A particle in a floor plan of five rectangles

· A B
C D ·
E · ·

The columns are 1, 1 and 4 wide, and the rows, from the top, 2, 1 and 1 high. Bound the lowest eigenvalue λ of the continuum −∇² in the lettered region, with ψ = 0 on its walls. How much does λ rise when one rectangle is removed?

Bounds, including those on each rise, are rounded outwards (lower ones down, upper ones up). Gaps and rises come from the printed bounds.

Enlarging the region lowers λ, so the enclosing 6×4 box gives λ ≥ π²(1/36 + 1/16) ≥ 0.8910. Rounding it into a disc of the same area 13 also lowers it (Faber–Krahn), so λ ≥ 2.4048²π/13 ≥ 1.397. Along a wall-to-wall chord of length ℓ, the kinetic energy is at least π²/ℓ² per unit probability. Summed over the axis-parallel chords through a point, 1/ℓ² is 1/25 + 1/9 = 34/225 in A; 1/25 + 1/4 = 29/100 in B; 1/9 + 1/4 = 13/36 in D; 1/4 + 1/4 = 1/2 in C; 1/4 + 1 = 5/4 in E. So λ ≥ 34π²/225 ≥ 1.491.

The inscribed 5×2 rectangle AB gives λ ≤ 29π²/100 ≤ 2.863. A better trial state mixes the normalized ground states of two rectangles, each extended by zero: u₁ on AB (5×2, level 2.863) and u₂ on AD (1×3, level 10.97). Where they overlap, (∫uᵢuⱼ, ∫∇uᵢ·∇uⱼ) is (0.141, 0.211) for u₁u₂. These are rounded to the safe side, and ψ = 50u₁ + u₂ has ∫ψ² ≥ 2515.1 and ∫|∇ψ|² ≤ 7189.57, so λ ≤ 2.859.

Hersch's method gives each shared edge its own number p, and adds p∫ψ² over that edge to the energy on one side and −p∫ψ² on the other, which changes nothing in total. Each rectangle then separates into intervals with these Robin coefficients at their ends (∞ at walls), and λ is at least the lowest rectangle's level. The table gives each interval's two coefficients and its ground state, with rounded constants and coordinates measured within the rectangle, and adds up the exact levels, each rounded down.

rectangle | x ends: ground state | y ends: ground state | level ≥
A | (∞, −0.5): sin(1.17x) | (1.6, ∞): sin(1.24(2−y)) | 1.358 + 1.539 = 2.897
B | (0.5, ∞): sin(0.572(4−x)) | (∞, ∞): sin(πy/2) | 0.327 + 2.467 = 2.794
C | (∞, −1.8): sinh(1.68x) | (2.6, ∞): sin(2.40(1−y)) | −2.819 + 5.744 = 2.925
D | (1.8, ∞): sin(2.25(1−x)) | (∞, −1.6): sinh(1.43y) | 5.046 − 2.031 = 3.015
E | (∞, ∞): sin(πx) | (∞, −2.6): sinh(2.57y) | 9.869 − 6.604 = 3.265

Hence λ ≥ 2.794, set by B. Subdividing tightens this. Each row below uses the optimal p on its grid for the lower bound, and Rayleigh–Ritz with piecewise biquadratic functions for the upper one. Graded parts grow as 1:3:5:… from both ends.

parts per side | numbers p | functions | lower | upper | gap/upper | time
1 | 4 | 9 | 2.805 | 2.883 | 2.7% | 5 ms
2 equal | 28 | 57 | 2.824 | 2.863 | 1.4% | 10 ms
4 equal | 136 | 273 | 2.833 | 2.844 | 0.39% | 20 ms
8 equal | 592 | 1185 | 2.8378 | 2.8422 | 0.15% | 50 ms
8 graded | 592 | 1185 | 2.8398 | 2.8419 | 0.074% | 50 ms
16 graded | 2464 | 4929 | 2.84107 | 2.84160 | 0.019% | 0.2 s

The certificate's 2.794 closes 96% of the gap between the chords' 1.491 and the upper bound 2.84160.

Removing a rectangle can only raise λ. The same method encloses the new level, here for four of the rectangles, beside the (uncertified) probability that it held before. Rises are measured from [2.84107, 2.84160].

removed | probability | lower | upper | rise
A, which cuts off B | 6.1% | 3.084 | 3.085 | 8.5% to 8.6%
B | 94% | 8.552 | 8.595 | 200% to 203%
C, which cuts off E | <0.1% | 2.841 | 2.843 | at most 0.068%
D, which cuts off AB | <0.1% | 2.862 | 2.863 | 0.71% to 0.78%